Handy–Bessis bounds for the well 2x⁴ − 0.5x² + 6x

A particle on the whole line has H = ½p² + V, with V = 2x⁴ − 0.5x² + 6x and ħ = m = 1. Bound the lowest level, E₀.

Bounds, including derived ones, are rounded outwards (lower ones down, upper ones up). Widths come from the printed numbers.

The lowest state has no node, so μₜ = ∫xᵗψ dx are the moments of a positive measure. For a test function h, (H − E)h = R with
  R = −0.5h″ + (2x⁴ − 0.5x² + 6x − E)h.
At E = E₀, ∫Rψ dx = 0. Taking h = xᵗ gives
  2μₜ₊₄ − 0.5μₜ₊₂ + 6μₜ₊₁ − Eμₜ − 0.5t(t − 1)μₜ₋₂ = 0
With μ₀ = 1, in terms of E, μ₁, μ₂ and μ₃,
  μ₄ = 0.5E − 3μ₁ + 0.25μ₂
  μ₅ = 0.5Eμ₁ − 3μ₂ + 0.25μ₃
  μ₆ = (8 + 2E − 12μ₁ + μ₂ + 8Eμ₂ − 48μ₃)/16
  μ₇ = (−24E + 168μ₁ + 2Eμ₁ − 24μ₂ + μ₃ + 8Eμ₃)/16

Their Hankel matrix must be positive. For instance,
  μ₂μ₄ − μ₃² = 0.5Eμ₂ − 3μ₁μ₂ + 0.25μ₂² − μ₃² ≥ 0
Where that fails, some h has R > 0, which the integral above forbids at E₀. At E = −3.7,
  h = x⁴ + 4x³ + 4x² + 0.4x + 1.5
  h″ = 12x² + 24x + 8
  R = 2x⁸ + 8x⁷ + 7.5x⁶ + 4.8x⁵ + 28.7x⁴ + 38.6x³ + 10.45x² − 1.52x + 1.55
R is positive, with minimum 0.24 at x ≈ −0.933. As h > 0 too, the local energy E + R/h exceeds E, and E₀ > −3.7 (Barta).
At E = −1.7,
  h = x⁸ − 10x⁶ + 33x⁴ + 3x³ − 14x² + 26x − 4
  h″ = 56x⁶ − 300x⁴ + 396x² + 18x − 28
  R = 2x¹² − 20.5x¹⁰ + 6x⁹ + 72.7x⁸ − 54x⁷ − 89.5x⁶ + 248.5x⁵ + 223.1x⁴ − 91.9x³ − 63.8x² + 11.2x + 7.2
R is positive, with minimum 1.3 at x ≈ −0.376. Here h changes sign at x ≈ −1.68 and 0.167. Kept only where h < 0, so that hR < 0, the test function is a trial state of energy below E, so E₀ < −1.7.
The table has the best bounds found as more moments are used, each with an exactly checked h. Diagonalization guides the search for E. The interval's width is relative to the first excitation energy, E₁ − E₀ ≈ 3.84.

moments up to | matrix size | E₀ | width | seconds
x⁴ | 3 | ≥ −4.6 | — | 0.01
x⁶ | 4 | ≥ −4.6 | — | 0.02
x⁸ | 5 | ≥ −3.3 | — | 0.02
x¹⁰ | 6 | [−3.1, −0.6] | 0.65 | 0.03
x¹² | 7 | [−2.79, −1.90] | 0.23 | 0.03
x¹⁴ | 8 | [−2.47, −2.03] | 0.11 | 0.03
x¹⁶ | 9 | [−2.47, −2.29] | 0.047 | 0.04
x²⁰ | 11 | [−2.364, −2.335] | 0.0076 | 0.06
x²⁴ | 13 | [−2.3512, −2.3468] | 0.0011 | 0.09
x²⁸ | 15 | [−2.35027, −2.34964] | 1.6×10⁻⁴ | 0.1
x³² | 17 | [−2.35007, −2.349977] | 2.4×10⁻⁵ | 0.2
x⁴⁰ | 21 | [−2.3500040, −2.3500024] | 4.2×10⁻⁷ | 0.3

Any positive factor may multiply both the measure and the test function, which changes the recursion. With moments up to x¹⁶, and factors scaled to the diagonalized state's size:

factor | E₀ | width
exp(−0.1x²) | [−2.44, −2.304] | 0.035
exp(−0.3x²) | [−2.387, −2.306] | 0.021
exp(−0.8x²) | [−2.360, −2.332] | 0.0073

With the factor exp(−0.8x²),
  R = −0.5h″ + 1.6xh′ + (2x⁴ − 1.78x² + 6x + 0.8 − E)h
  2μₜ₊₄ − 1.78μₜ₊₂ + 6μₜ₊₁ + [0.8(2t + 1) − E]μₜ − 0.5t(t − 1)μₜ₋₂ = 0
At E = −2.7,
  h = x⁶ + 3.4x⁵ + x⁴ − 2x³ + 3x² − 1.5x + 1.1
  h′ = 6x⁵ + 17x⁴ + 4x³ − 6x² + 6x − 1.5
  h″ = 30x⁴ + 68x³ + 12x² − 12x + 6
  R = 2x¹⁰ + 6.8x⁹ + 0.22x⁸ − 4.052x⁷ + 37.72x⁶ + 45.66x⁵ − 20.24x⁴ − 29.93x³ + 3.142x² + 4.95x + 0.85
R is positive, with minimum 0.16 at x ≈ −0.239. Also h > 0, so E₀ > −2.7.
At E = −1.5,
  h = x⁴ + x³ − 0.8x² + x − 0.1
  h′ = 4x³ + 3x² − 1.6x + 1
  h″ = 12x² + 6x − 1.6
  R = 2x⁸ + 2x⁷ − 3.38x⁶ + 6.22x⁵ + 15.924x⁴ + 0.52x³ − 4.222x² + 0.3x + 0.57
R is positive, with minimum 0.035 at x ≈ −0.474. Here h changes sign at x ≈ −1.78 and 0.108, so E₀ < −1.5.

moments up to | E₀ with this factor | width | seconds
x⁴ | ≥ −5.1 | — | 0.02
x⁶ | [−3.3, 2.4] | 1.5 | 0.03
x⁸ | [−3.3, −1.7] | 0.42 | 0.03
x¹⁰ | [−2.63, −1.86] | 0.20 | 0.04
x¹² | [−2.43, −2.17] | 0.068 | 0.04
x¹⁴ | [−2.42, −2.331] | 0.023 | 0.05
x¹⁶ | [−2.360, −2.332] | 0.0073 | 0.06
x²⁰ | [−2.3522, −2.3493] | 7.6×10⁻⁴ | 0.09
x²⁴ | [−2.35014, −2.34986] | 7.3×10⁻⁵ | 0.1
x²⁸ | [−2.350010, −2.349983] | 7.0×10⁻⁶ | 0.1
x³² | [−2.3500050, −2.3500025] | 6.5×10⁻⁷ | 0.2
x⁴⁰ | [−2.35000344, −2.35000341] | 7.8×10⁻⁹ | 0.4

E₀ is concave in the coefficient of x in V, with slope ⟨x⟩. The same method gives E₀ ≥ −2.1062595 at 5.7 and E₀ ≥ −2.5994981 at 6.3. The chords to E₀ ≤ −2.35000341 at 6 put ⟨x⟩ in [−0.832, −0.812], and diagonalization gives −0.822.

Let E* be the lowest level for V = 2x⁴ − 0.25x² + 6x. With test functions exp(−0.8x²) h,
  R = −0.5h″ + 1.6xh′ + (2x⁴ − 1.53x² + 6x + 0.8 − E)h
  2μₜ₊₄ − 1.53μₜ₊₂ + 6μₜ₊₁ + [0.8(2t + 1) − E]μₜ − 0.5t(t − 1)μₜ₋₂ = 0
  μ₄ = −0.4 + 0.5E − 3μ₁ + 0.765μ₂
  μ₅ = −1.2μ₁ + 0.5Eμ₁ − 3μ₂ + 0.765μ₃
  μ₆ = (7760 + 15300E − 91800μ₁ − 56591μ₂ + 20000Eμ₂ − 120000μ₃)/40000
At E = −3.4,
  h = x² − x + 0.6
  h′ = 2x − 1
  h″ = 2
  R = 2x⁶ − 2x⁵ − 0.33x⁴ + 7.53x³ + 0.482x² − 2.2x + 1.52
R is positive, with minimum 0.33 at x ≈ −0.974. Also h > 0, so E* > −3.4.
At E = −1.3,
  h = x⁴ + x³ − 0.7x² + x − 0.1
  h′ = 4x³ + 3x² − 1.4x + 1
  h″ = 12x² + 6x − 1.4
  R = 2x⁸ + 2x⁷ − 2.93x⁶ + 6.47x⁵ + 15.371x⁴ + 1.17x³ − 3.557x² + 0.1x + 0.49
R is positive, with minimum 0.10 at x ≈ −0.460. Here h changes sign at x ≈ −1.75 and 0.107, so E* < −1.3.
Moments up to x⁴⁰ put E* in [−2.15438895, −2.15438892], and E* − E₀ in [0.19561446, 0.19561452].